Weighted clusters for a compass-type model on a 1/4-depleted body-centred cubic lattice

Spins 1/2 with Pauli matrices σ = (X, Y, Z) sit on an infinite body-centred cubic lattice with 1/4 of its sites removed. Its 3D cell has three sites (A, B1, B2), and B1(0,−1,0) is B1 shifted by (0,−1,0) cells. Each cell's eight bonds are equivalent, with K = 1: x-bonds A–B1, A–B1(0,−1,0), A–B2(1,0,0), A–B2(1,0,1); y-bonds A–B1(−1,0,0), A–B1(−1,−1,0), A–B2, A–B2(0,0,1).
H = Σ K σᵞᵢσᵞⱼ counts each bond once. Here γ is the bond's own axis. Bound the ground-state energy per site, e.

Bounds are rounded outwards (lower ones down, upper ones up). Unless stated otherwise, gaps and percentages come from the printed numbers.

Let k be the mean of ⟨σᵞσᵞ⟩ over the bonds. Then e = (8/3)k. A symmetry that permutes the bonds' axes permutes X, Y and Z with them, by a rotation that includes time reversal if the permutation is odd. A site's half of its bonds splits by axis into anticommuting sums, with norms (2, 2) at A and (1, 1) at B1. Their squares add, so e ≥ −(1/3)√(2² + 2²) − (2/3)√(1² + 1²) ≥ −1.8857.

Any state bounds e from above. These repeat a unit along the given cell vectors, perhaps with commuting or disjoint gates on top, so that interval arithmetic can evaluate them on the infinite lattice.
optimized unit | repeated by | e ≤
three unentangled spins | (1,0,0) (0,1,0) (0,0,1) | −1.3333
three spins with 8 commuting gates exp(−iθSᶻSᶻ), one a bond, in local axes | (1,0,0) (0,1,0) (0,0,1) | −1.4444
one 12-site cluster | (1,0,1) (1,0,−1) (0,2,0) | −1.3986
one 15-site cluster joined by three 4-site and one 3-site gate | (2,1,−1) (1,0,1) (1,−1,−1) | −1.4336

For Anderson's cluster bound, spread one cell's total coupling, 8 for k, over the matching terms in a cluster, to make an operator W. Averaged over its symmetry copies, ⟨W⟩ = 3e in the ground state, so e ≥ λ/3 for its lowest eigenvalue λ. The weights can be tuned, and other terms added with weights that cancel over equivalent places, since neither changes that average. These are six of 50 clusters tried with tuned weights, each the best trade-off of bound and simplicity in its size range, except IV, picked as a weaker contrast:
I, B1 with three of its four neighbours and one further site: B1, A, A(0,1,0), A(1,0,0), B1(−1,0,0)
II, a square with three of its 14 neighbours: A, B1, A(1,0,0), B2(1,0,0), B1(0,−1,0), B2, B2(2,0,0)
III, B1 with its four neighbours and four further sites: B1, A, A(0,1,0), A(1,0,0), A(1,1,0), B1(−1,0,0), B2(1,0,0), B2(1,0,1), B1(1,0,0)
IV, A with its eight neighbours: A, B1, B2, B1(−1,0,0), B1(0,−1,0), B2(1,0,0), B2(0,0,1), B1(−1,−1,0), B2(1,0,1)
V, A with its eight neighbours and two further sites: A, B1, B2, B1(−1,0,0), B1(0,−1,0), B2(1,0,0), B2(0,0,1), B1(−1,−1,0), B2(1,0,1), A(1,0,0), A(−1,0,0)
VI, B1 with its four neighbours and eight further sites: B1, A, A(1,0,0), A(0,1,0), A(1,1,0), B1(1,0,0), B1(−1,0,0), B1(0,1,0), B1(0,−1,0), B2(1,0,0), B2(1,1,0), B2(1,0,1), B2(1,1,1)

The table has certified lower bounds on e, with the number of free weights in brackets. The gap is from a row's best bound to the best trial state's energy, relative to that energy's magnitude, 1.4444.
cluster | sites | bonds | equal weights | tuned weights | added pair terms | added four-site terms | gap | seconds
I | 5 | 5 | −1.8635 | −1.7778 (4) | −1.7778 (16) | −1.7778 (28) | 23% | 0.1
II | 7 | 8 | −1.6917 | −1.6791 (2) | −1.6791 (8) | −1.6791 (10) | 16% | 0.2
III | 9 | 12 | −1.7018 | −1.6470 (4) | −1.6055 (21) | not run | 11% | 0.5
IV | 9 | 8 | −1.8857 | none free | −1.5392 (2) | −1.5225 (5) | 5.4% | 0.2
V | 11 | 16 | −1.7405 | −1.6053 (1) | −1.5278 (6) | −1.5213 (36) | 5.3% | 2
VI | 13 | 20 | −1.6573 | −1.6136 (3) | −1.5620 (17) | not run | 8.1% | 15
On V, tuned weights close 46% of the gap from −1.7405, added pair terms 26% and added four-site terms 2.2%. The 11 sites of V beat the 13 of VI by 0.0407.

Number the sites of V from 1 to 11. Each row's terms share its weight evenly.
for | terms | equal weight | mean in a ground state of that W | tuned weight
k | 1–2, 1–3, 1–4, 1–5, 1–6, 1–7, 1–8, 1–9 | 4 | −0.457 | 5.8
k | 2–10, 3–11, 4–11, 5–10, 6–10, 7–11, 8–11, 9–10 | 4 | −0.848 | 2.2
Equal weights let k be −0.848 on 2–10 but −0.457 on the equivalent 1–2. Tuning gives these two terms the weights 0.28 and 0.73, and both means become −0.602 in a mixture of the tuned W's lowest states. With these rounded weights, interval Cholesky factorization proves W ≥ −4.8160, so e ≥ −1.6054. The table's −1.6053 comes from a separate certificate, with the weights tuned to seven decimals.

That optimum still tells apart operators that the lattice makes equivalent. Added terms equalize the sets (a) and (b) in turn, each the best of up to four tried, using two of the five further free weights.
set | added terms | mean just before its turn | weight
(a) | X₂X₆, X₂X₉, X₅X₆, X₅X₉, Y₃Y₄, Y₄Y₇, Y₃Y₈, Y₇Y₈ | 0.667 | 1
(a) | X₃X₄, X₄X₇, X₃X₈, X₇X₈, Y₂Y₆, Y₂Y₉, Y₅Y₆, Y₅Y₉ | 0.447 | −1
(b) | X₂X₅, X₆X₉, Y₃Y₇, Y₄Y₈ | 0.613 | 0.5
(b) | X₃X₇, X₄X₈, Y₂Y₅, Y₆Y₉ | 0.579 | −0.5
The two earlier weights are now 7.8, 0.2. With this rounding, W ≥ −4.5843, so e ≥ −1.5281, a gain of 0.0773. With unrounded weights, the two steps bring 96% and 4% of the gain. The table's −1.5278 comes from a separate certificate, with all six free weights tuned to seven decimals.

The best lower bound is the table's entry for V with added four-site terms, whose certificate isn't printed. So −1.5213 ≤ e ≤ −1.4444, which is 0.1111 to 0.1880 below the unentangled state's −1.3333. Diagonalizing 12 sites with periods (2,0,0) (0,1,1) (0,1,−1) gives an uncertified −1.5206.